Casimir inequalities for a spin-(2, 1, ½) Heisenberg strip with three sites, one square and one pendant spin per cell

Each cell n ∈ ℤ has spins aₙ, bₙ and cₙ of lengths 2, 1 and ½ (ħ = 1), and

H = Σₙ [aₙ·bₙ + aₙ·cₙ + cₙ·aₙ₊₂ + cₙ·cₙ₊₁].

Bound the ground-state energy per cell, e, in exact rationals by adding angular momenta.

Bounds and percentage ranges are rounded outwards (lower ends down, upper ends up). The gap and percentages come from the printed bounds.

Averaged over n, let x = ⟨aₙ·bₙ⟩, y = ⟨aₙ·cₙ + cₙ·aₙ₊₂⟩/2 and z = ⟨cₙ·cₙ₊₁⟩, so that e = x + 2y + z. A block here is two groups of spins, with one coupling inside each and one between them. The pairs in a group of total length A add up to [A(A + 1) − Σs(s + 1)]/2, and groups of lengths A ≥ B have a scalar product in [−B(A + 1), AB]. A block's lowest level, averaged over its images under the lattice's symmetries, is a linear inequality on the means, and a linear program combines these.

Single bonds give x ≥ −3, y ≥ −3/2 and z ≥ −3/4, so e ≥ −3 − 3 − 3/4 = −27/4 = −6.75.

Blocks of three spins:
- c₁·(a₁ + a₃) ≥ −½×(4 + 1), so y ≥ −5/4 (the last optimum had −3/2).
- c₂·(c₁ + a₂) ≥ −½×(5/2 + 1), so y + z ≥ −7/4 (was −9/4).
Then e = x + y + (y + z) ≥ −3 − 5/4 − 7/4 = −6. An optimal point is x = −3, y = −5/4, z = −1/2.

Blocks of four spins:
- c₁·(a₁ + c₂ + a₃) ≥ −½×(9/2 + 1), so 2y + z ≥ −11/4 (was −3).
Then e = x + (2y + z) ≥ −3 − 11/4 = −23/4 = −5.75. An optimal point is x = −3, y = −7/6, z = −5/12. Such blocks of five or six gain nothing in x, y and z alone.

All two-group blocks of up to six among nine consecutive spins (ordered a₁, b₁, c₁, a₂, …), with 18 unknowns, stay at −23/4.

From above, take products of blocks in which two groups at full length are coupled to their least total spin. The projection theorem gives the moments, and a bond between blocks has their product. Periods of 1, 2 and 3 cells were searched.
- Single spins, repeated every two cells: point a₁, b₂, c₂ up and b₁, c₁, a₂ down. Then x = −2, y = −1 and z = −1/4, so e ≤ −17/4 = −4.25.
- Pairs, repeated every two cells: couple a₁ with b₁ to total spin 1, pointing up, so that ⟨a₁·b₁⟩ = −3, ⟨aᶻ₁⟩ = 3/2 and ⟨bᶻ₁⟩ = −1/2; likewise a₂ with b₂, pointing down; point c₂ up and c₁ down. Then x = −3, y = −3/4 and z = −1/4, so e ≤ −19/4 = −4.75.
- Up to five spins: nothing lower was found.

Numerically, weighted clusters of 8 spins certify e ≥ −5.572 (0.4 s for the best cluster tried), and a matrix-product state of bond dimension 32 certifies e ≤ −5.433 (2 s). The gap between the rational bounds −23/4 and −19/4 is 1.00, about 18% of |e| ≈ 5.433. By the numerical bounds, the rational lower bound's own error is 17 to 32% of that gap.

The matrix-product state has x = −2.938, y = −1.138 and z = −0.219 (uncertified). Its excess over −23/4, which includes its own error, is the sum of each inequality's slack times its multiplier:

inequality | slack | multiplier | product
x ≥ −3 | 0.062 | 1 | 0.062
2y + z ≥ −11/4 | 0.255 | 1 | 0.255

These products, from the rounded means, add up to 0.317.

With coupling J on the z bonds, e = x + 2y + Jz. Other blocks then matter too:
- c₂·(c₁ + a₂ + c₃ + a₄) ≥ −½×(5 + 1), so y + z ≥ −3/2.
- c₂·(c₁ + c₃) ≥ −½×(1 + 1), so z ≥ −1/2.

J | optimal x, y, z | e ≥
0 to 2 | −3, −5/4, −1/4 | −11/2 − (1/4)J
2 to 4 | −3, −1, −1/2 | −5 − (1/2)J